Seven quantum particles joined as a network of 11 bonds: bounds from springs

Seven distinguishable particles of mass 1, except that number 5 has mass 10, move in the three-dimensional continuum at zero total momentum. They are bonded along 16, 17, 23, 27, 35, 45, 46, 47, 56, 57, 67, and H = Σpᵢ²/2mᵢ + Σ_bonds v(r), with ħ = 1. Bound the ground-state energy E for v = −1/√r and v = r.

Bounds are rounded outwards (lower ones down, upper ones up), and the constants in their formulas in the safe direction. Percentages come from the printed numbers.

If the kinetic energy is at least Σap², with each p conjugate to its bond, then E is at least the sum of the lowest levels e(a) of ap² + v. The naive split divides each particle's 1/2m equally among its bonds. Any springs kr²/2 on the bonds give a split that wastes nothing: if their ground state has ⟨r²⟩ = (3/2)D on a bond, then a = kD²/2 and p = Σₗ⟨rₗ·r⟩pₗ/⟨r²⟩ (optimized Hall–Post). In the tables D, a and e are rounded down in turn, and sums count each bond of a row. For k = 1 the normal modes' z = ω² solve 5z⁶ − 92z⁵ + 654z⁴ − 2276z³ + 4050z² − 3457z + 1112 = 0, and are 0.893, 1.13, 2.56, 2.96, 4.88, 5.98, so Σω = ΣD ≈ 9.98.
bonds | naive a | D | a
16 | 1/4 + 1/8 = 3/8 | 1.06065 | 0.56248
17 | 1/4 + 1/10 = 7/20 | 1.04229 | 0.54318
23 | 1/4 + 1/4 = 1/2 | 1.18123 | 0.69765
27 | 1/4 + 1/10 = 7/20 | 1.10640 | 0.61206
35 | 1/4 + 1/80 = 21/80 | 0.85508 | 0.36558
45 | 1/6 + 1/80 = 43/240 | 0.70150 | 0.24605
46 | 1/6 + 1/8 = 7/24 | 0.96386 | 0.46451
47 | 1/6 + 1/10 = 4/15 | 0.93761 | 0.43955
56 | 1/80 + 1/8 = 11/80 | 0.65506 | 0.21455
57 | 1/80 + 1/10 = 9/80 | 0.60800 | 0.18483
67 | 1/8 + 1/10 = 9/40 | 0.86961 | 0.37811

For v = −1/√r, scaling gives e(a) ≥ −0.438042/a^(1/3). The best springs obey k ∝ 1/D^(5/4), solved by iteration (0.06 s) and rounded.
bond | naive e | e at k = 1 | tuned k | D | a | e
16 | −0.6075 | −0.5307 | 0.35 | 1.6777 | 0.4925 | −0.5547
17 | −0.6216 | −0.5369 | 0.36 | 1.6514 | 0.4908 | −0.5554
23 | −0.5519 | −0.4939 | 0.26 | 2.1455 | 0.5984 | −0.5199
27 | −0.6216 | −0.5160 | 0.3 | 1.8951 | 0.5387 | −0.5384
35 | −0.6842 | −0.6127 | 0.48 | 1.3142 | 0.4145 | −0.5875
45 | −0.7771 | −0.6991 | 0.85 | 0.8319 | 0.2941 | −0.6587
46 | −0.6606 | −0.5657 | 0.51 | 1.2473 | 0.3967 | −0.5962
47 | −0.6806 | −0.5762 | 0.53 | 1.2141 | 0.3906 | −0.5993
56 | −0.8487 | −0.7318 | 0.93 | 0.7738 | 0.2784 | −0.6709
57 | −0.9074 | −0.7690 | 1 | 0.7297 | 0.2662 | −0.6810
67 | −0.7203 | −0.6058 | 0.57 | 1.1404 | 0.3706 | −0.6099
Summing over bonds gives E ≥ −7.6815 (naive), −6.6378 (k = 1) and −6.5719 (tuned k). Parabolas α + 0.117 kr²/2 that touch v lie above it, so envelope theory gives Σα + (3/2)Σω ≤ −9.0132 + 10.5378 × √0.117, and E ≤ −5.4087. A Gaussian with variances sD has ⟨H⟩ ≤ 2.6345/s − 8.9746/s^(1/4), so E ≤ −6.3801 at s = 1.24. Write it as exp(−ρ²/4s). Any function of this hyperradius ρ sees at most −0.58545∇² − 18.158/√ρ in 18 dimensions, the operator that reproduces those terms, so E ≤ −6.4148.
Thus −6.5719 ≤ E ≤ −6.4148. Relative to the best upper bound, the three splits fall short by 20%, 3.5% and 2.4%, and the envelope misses by 16%. Tuning the springs closes 30% of the gap left at k = 1.

For v = r, scaling gives e(a) ≥ 2.3381 a^(1/3). The best springs obey k ∝ 1/√D, solved by iteration (0.06 s) and rounded.
bond | naive e | e at k = 1 | tuned k | D | a | e
16 | 1.686 | 1.93003 | 0.73 | 1.22055 | 0.54375 | 1.90837
17 | 1.647 | 1.90770 | 0.74 | 1.19807 | 0.53108 | 1.89343
23 | 1.855 | 2.07368 | 0.68 | 1.40232 | 0.66861 | 2.04450
27 | 1.647 | 1.98515 | 0.71 | 1.29153 | 0.59215 | 1.96339
35 | 1.497 | 1.67182 | 0.82 | 0.96407 | 0.38106 | 1.69509
45 | 1.318 | 1.46511 | 0.93 | 0.75034 | 0.26179 | 1.49571
46 | 1.550 | 1.81076 | 0.78 | 1.06388 | 0.44141 | 1.78023
47 | 1.504 | 1.77773 | 0.79 | 1.03362 | 0.42200 | 1.75374
56 | 1.206 | 1.39971 | 0.96 | 0.69801 | 0.23386 | 1.44050
57 | 1.128 | 1.33184 | 1 | 0.64898 | 0.21058 | 1.39102
67 | 1.422 | 1.69071 | 0.82 | 0.95894 | 0.37702 | 1.68908
Summing over bonds gives E ≥ 16.460 (naive), 19.04424 (k = 1) and 19.05506 (tuned k). Parabolas α + 1.02 kr²/2 that touch v lie above it, so envelope theory gives Σα + (3/2)Σω ≤ 6.718 + 13.333 × √1.02, and E ≤ 20.184. A Gaussian with variances sD has ⟨H⟩ ≤ 3.3332/s + 17.612 √s, so E ≤ 19.111 at s = 0.523. Functions of its hyperradius see at most −0.74072∇² + 4.2093 ρ in 18 dimensions, so E ≤ 19.099.
Thus 19.05506 ≤ E ≤ 19.099. Relative to the best upper bound, the three splits fall short by 14%, 0.29% and 0.23%, and the envelope misses by 5.7%. Tuning the springs closes 20% of the gap left at k = 1.